Three spin-½ fermions in a lattice of five wells, in one dimension

Three spin-½ fermions (ħ = m = 1) move in the continuum between hard walls at x = ±5, in the potential v(x) = −2 cos(πx). They have the softened dipolar repulsion w(r) = 2/(r² + 0.5625)^(3/2). E is the lowest doublet, and E′ the lowest quartet.

Bounds, including those on w, one-particle levels and Onsager's cost, are rounded outwards (lower ones down, upper ones up). Gaps come from the printed numbers.

The lowest one-particle levels are:
orbital | free wavenumber | energy to first order in v | certified at least
1 | (1/10)π | 0.049 + 0 | −0.344
2 | (1/5)π | 0.197 + 0 | −0.240
3 | (3/10)π | 0.444 + 0 | −0.086
4 | (2/5)π | 0.790 + 0 | 0.070
5 | (1/2)π | 1.234 − 1.000 | 0.142
Dropping w gives E ≥ −2 × 0.344 − 0.240 = −0.928, and w ≥ w(10) ≥ 0.001 for each of three pairs raises that to −0.925.

Onsager: w is positive definite, so the three particles with countercharges 0.2, 0.2 and 0.2 at −3.75, 0 and 3.75 have energy ≥ 0, self-terms included. In place of their repulsion, v gains 0.2w(|x + 3.75|) + 0.2w(|x|) + 0.2w(|x − 3.75|), at a cost of ½(3 + 0.2² + 0.2² + 0.2²)w(0) + 0.08w(3.75) + 0.04w(7.5) ≤ 7.399. The new levels give E ≥ −2 × 0.081 − 0.048 − 7.399 = −7.609, worse than dropping w.

A preliminary trial state gives E ≤ −0.38. Bazley's inequality w ≥ P[P(w + c)⁻¹P]⁻¹P − c holds for any projection P and shift c > 0. If P keeps the orbital products with energy under the cutoff −0.38 + 3c, all others stay at or above −0.38, and a finite matrix gives the bound. Projected singly, the pairs in the orbitals (1,1,2), even or odd under exchange, would trade means for harmonic means:
pair | number | ⟨w⟩ | 1/⟨1/(w + 0.7)⟩ − 0.7
(1,1) even | 1 | 1.065 | 0.410
(1,2) odd | 1.5 | 0.743 − 0.640 ≈ 0.103 | 0.076
(1,2) even | 0.5 | 0.743 + 0.640 ≈ 1.383 | 0.579
First order is about −0.928 + 1.065 + 1.5 × 0.103 + 0.5 × 1.383 ≈ 0.983. The cutoff 1.72 keeps 43 doublets and gives −0.400. The best trial state's main configurations in the first eight orbitals have these uncertified weights.
orbitals | energy | in that matrix's lowest state | in the best trial state
(1,1,2) | −2 × 0.344 − 0.240 = −0.928 | 0.3310 | 0.3080
(1,2,3) | −0.344 − 0.240 − 0.086 = −0.670 | 0.1722 | 0.1754
(2,3,3) | −0.240 − 2 × 0.086 = −0.412 | 0.1347 | 0.1332
(1,1,4) | −2 × 0.344 + 0.070 = −0.618 | 0.1223 | 0.1253
(1,3,4) | −0.344 − 0.086 + 0.070 = −0.360 | 0.0773 | 0.0830
(1,2,5) | −0.344 − 0.240 + 0.142 = −0.442 | 0.0724 | 0.0749
(3,3,4) | −2 × 0.086 + 0.070 = −0.102 | 0.0256 | 0.0324
all others | – | 0.0645 | 0.0678

Rayleigh–Ritz gives upper bounds, and gaps are relative to w's effect, 0.544.
c | cutoff | states | lower | upper | gap | time
0.7 | 1.72 | 43 | −0.400 | −0.372 | 5.1% | 40 ms
1.5 | 4.12 | 132 | −0.3869 | −0.3827 | 0.77% | 60 ms
3 | 8.62 | 366 | −0.38461 | −0.38436 | 0.046% | 0.13 s
7 | 20.62 | 1350 | −0.3844539 | −0.3844444 | 0.0017% | 1.2 s
At the fixed cutoff 8.62, c = 0.15 gives −0.38536, c = 1.5 gives −0.38475, c = 3 gives −0.38461 and c = 3.3 gives only the omitted states' 8.62 − 3 × 3.3 = −1.28. Altogether −0.3844539 ≤ E ≤ −0.3844444.

The same method encloses the other state.
state | bound without w | main orbitals and weight | lower | upper | minus E
lowest quartet | −0.670 | (1,2,3), 78% | −0.3781409 | −0.3781366 | [0.0063035, 0.0063173]

Other repulsions give:
w | E | E′ − E
0.2/(r² + 0.5625)^(3/2) | [−0.77478, −0.77444] | [0.14482, 0.14517]
0.5/(r² + 0.5625)^(3/2) | [−0.64547, −0.64492] | [0.06863, 0.06920]
1/(r² + 0.5625)^(3/2) | [−0.52605, −0.52565] | [0.02635, 0.02678]
3/(r² + 0.5625)^(3/2) | [−0.28824, −0.28800] | [0.00185, 0.00211]